The vorticity at which a superconducting ring nucleates in a non-uniform field

The linearized Ginzburg–Landau operator H = (−i∇ − A)² − 6r² acts on the continuum ring 2/3 < r < 1, with ψ = 0 at r = 2/3 and ∂ψ/∂r = −½ψ at r = 1. The field is B = 12r², in the hole too, plus a line of 0.25 flux quanta at the centre, so A_φ = 0.25/r + 3r³. Which angular factor e^(imφ) has the lowest level E, and what is E?

Bounds are rounded outwards (lower ones down, upper ones up). Gaps come from the printed numbers.

The enclosed flux is Φ = 0.25 + 3r⁴ quanta, and sector m has the potential (m − Φ)²/r² − 6r². Since 91/108 ≤ Φ ≤ 3.25, any m < 0 or m > 4 has a higher potential everywhere than the nearer of those two, and can't be lowest. Put r = 2/3 + (1/3)x and call the radial function f(x). For f > 0 obeying the boundary conditions, a sector's lowest level lies within the range of Hf/f (Barta). When its numerator and denominator are expanded in x^j(1 − x)^(n − j), with n the larger degree, Hf/f is a weighted mean of the ratios of their coefficients. Numerical solutions suggest separating the sectors at 17.9.

m = 2: Hf = [−(46656 + 46656x + 11664x²)f″ − (23328 + 11664x)f′ + (1801 − 59648x − 28352x² + 9664x³ + 15544x⁴ + 7168x⁵ + 1792x⁶ + 256x⁷ + 16x⁸)f]/(5184 + 5184x + 1296x²), with f′(1) = −(1/6)f(1).
  f = x(80 − 20x − 19x² − 5x³ + 6x⁴), f′ = 80 − 40x − 57x² − 20x³ + 30x⁴,
  Hf/f = (7329104 + 5573100x − 1447675x² − 2900973x³ + 148374x⁴ − 137184x⁵ − 513768x⁶ − 171288x⁷ + 19536x⁸ + 28864x⁹ + 9168x¹⁰ + 1456x¹¹ + 96x¹²)/(414720 + 311040x − 98496x² − 150336x³ − 19440x⁴ + 24624x⁵ + 7776x⁶).
The ratios are 7329104/414720 ≈ 17.672, 93522348/5287680 ≈ 17.687, 543577289/30694464 ≈ 17.709, 1901545657/107210304 ≈ 17.737, 4456362222/250803216 ≈ 17.768, 7366667148/413738928 ≈ 17.805, 8801851230/493225200 ≈ 17.846, 7651260054/427870512 ≈ 17.882, 4794536448/267920784 ≈ 17.895, 2106187920/118040976 ≈ 17.843, 612728145/34723728 ≈ 17.646, 105140025/6123600 ≈ 17.170, 7938810/489888 ≈ 16.205, all below 17.9.

m = 0: Hf = [−(46656 + 46656x + 11664x²)f″ − (23328 + 11664x)f′ − (5543 + 4352x − 13120x² − 23488x³ − 17272x⁴ − 7168x⁵ − 1792x⁶ − 256x⁷ − 16x⁸)f]/(5184 + 5184x + 1296x²).
  f = x(12 − 3x − 5x² + 2x³), f′ = 12 − 6x − 15x² + 8x³,
  Hf/f = (1613100 + 734229x − 583277x² − 120078x³ + 62496x⁴ − 57000x⁵ − 39384x⁶ − 3600x⁷ + 4800x⁸ + 2256x⁹ + 432x¹⁰ + 32x¹¹)/(62208 + 46656x − 25920x² − 19440x³ + 3888x⁴ + 2592x⁵).
The ratios are 1613100/62208 ≈ 25.93, 18478329/730944 ≈ 25.28, 95479513/3862080 ≈ 24.72, 293832234/12111120 ≈ 24.26, 598534380/25042608 ≈ 23.90, 847463310/35846064 ≈ 23.64, 850991670/36240048 ≈ 23.48, 605744568/25874640 ≈ 23.41, 299193264/12785040 ≈ 23.40, 97459281/4164048 ≈ 23.40, 18779769/804816 ≈ 23.33, 1614006/69984 ≈ 23.06, all above 17.9.

m = 1: Hf = [−(46656 + 46656x + 11664x²)f″ − (23328 + 11664x)f′ − (13535 + 32000x + 7616x² − 16576x³ − 16408x⁴ − 7168x⁵ − 1792x⁶ − 256x⁷ − 16x⁸)f]/(5184 + 5184x + 1296x²).
  f = x(104 − 26x − 35x² + 11x³), f′ = 104 − 52x − 105x² + 44x³,
  Hf/f = (10816232 + 4325574x − 2997203x² + 840171x³ + 1190016x⁴ − 345072x⁵ − 391944x⁶ − 90360x⁷ + 11136x⁸ + 10336x⁹ + 2256x¹⁰ + 176x¹¹)/(539136 + 404352x − 181440x² − 158112x³ + 11664x⁴ + 14256x⁵).
The ratios are 10816232/539136 ≈ 20.06, 123304126/6334848 ≈ 19.46, 635151297/33514560 ≈ 18.95, 1953194454/105362208 ≈ 18.54, 3988437516/218652048 ≈ 18.24, 5685214500/314422560 ≈ 18.08, 5779073790/319592304 ≈ 18.08, 4193315892/229521600 ≈ 18.27, 2129511060/114077808 ≈ 18.67, 720565470/37348128 ≈ 19.29, 145975689/7243344 ≈ 20.15, 13371318/629856 ≈ 21.23, all above 17.9.

m = 3: Hf = [−(46656 + 46656x + 11664x²)f″ − (23328 + 11664x)f′ + (40465 − 87296x − 49088x² + 2752x³ + 14680x⁴ + 7168x⁵ + 1792x⁶ + 256x⁷ + 16x⁸)f]/(5184 + 5184x + 1296x²).
  f = x(164 − 41x − 18x² − 32x³ + 17x⁴), f′ = 164 − 82x − 54x² − 128x³ + 85x⁴,
  Hf/f = (15500900 + 10151751x + 1728750x² − 9133568x³ + 1702449x⁴ + 610920x⁵ − 1186800x⁶ − 583488x⁷ − 19944x⁸ + 59248x⁹ + 21984x¹⁰ + 3840x¹¹ + 272x¹²)/(850176 + 637632x − 93312x² − 312336x³ − 101088x⁴ + 46656x⁵ + 22032x⁶).
The ratios are 15500900/850176 ≈ 18.23, 196162551/10839744 ≈ 18.10, 1136457411/63032256 ≈ 18.03, 3976698237/220863024 ≈ 18.01, 9345278502/518935248 ≈ 18.01, 15519662694/860554368 ≈ 18.03, 18659516562/1031835024 ≈ 18.08, 16352099370/900507456 ≈ 18.16, 10355045508/567193104 ≈ 18.26, 4612595139/251227008 ≈ 18.36, 1367332083/74218032 ≈ 18.42, 240769017/13122000 ≈ 18.35, 18856314/1049760 ≈ 17.96, all above 17.9.

m = 4: Hf = [−(46656 + 46656x + 11664x²)f″ − (23328 + 11664x)f′ + (102457 − 114944x − 69824x² − 4160x³ + 13816x⁴ + 7168x⁵ + 1792x⁶ + 256x⁷ + 16x⁸)f]/(5184 + 5184x + 1296x²).
  f = x(76 − 19x − 15x²), f′ = 76 − 38x − 45x²,
  Hf/f = (13758700 − 4547163x − 3084903x² + 2734656x³ + 2176416x⁴ + 344664x⁵ − 207240x⁶ − 122112x⁷ − 30528x⁸ − 4144x⁹ − 240x¹⁰)/(393984 + 295488x − 77760x² − 102384x³ − 19440x⁴).
The ratios are 13758700/393984 ≈ 34.92, 133039837/4235328 ≈ 31.41, 575132130/20310912 ≈ 28.32, 1465401564/57191184 ≈ 25.62, 2442307032/104644224 ≈ 23.34, 2792326230/129894192 ≈ 21.50, 2230316532/110649888 ≈ 20.16, 1238064588/63772272 ≈ 19.41, 460946700/23747904 ≈ 19.41, 104647221/5143824 ≈ 20.34, 11018106/489888 ≈ 22.49, all above 17.9.

So the ground state has m = 2. Polynomials fitted to flatten Hf/f about the numerical energies, checked exactly, for it and for m = 3, which lies about 0.727 higher:
degree | E ≥ | E ≤ | m = 3 level ≥ | ≤ | E's gap/splitting | seconds
3 | 14.1 | 23.5 | 16.6 | 23.0 | 13 | 0.01
4 | 16.2 | 20.4 | 16.2 | 22.9 | 5.8 | 0.02
6 | 17.447 | 17.505 | 18.177 | 18.228 | 0.080 | 0.02
8 | 17.4756 | 17.4768 | 18.2017 | 18.2038 | 0.0017 | 0.03
11 | 17.4761899 | 17.4761917 | 18.2027286 | 18.2027339 | 2.5e-6 | 0.05

The candidate sectors' lowest levels are about 23.495 (m = 0), 19.235 (m = 1), 17.476 (m = 2), 18.203 (m = 3) and 21.392 (m = 4).

The lowest sector as B is scaled, with the flux line fixed:
factor | m | lower | upper
0.3 | 1 | 17.0648 | 17.0649
0.55 | 1 | 17.2554 | 17.2555
0.85 | 2 | 17.3133 | 17.3134
1 | 2 | 17.4761 | 17.4762
1.1 | 2 | 17.7142 | 17.7143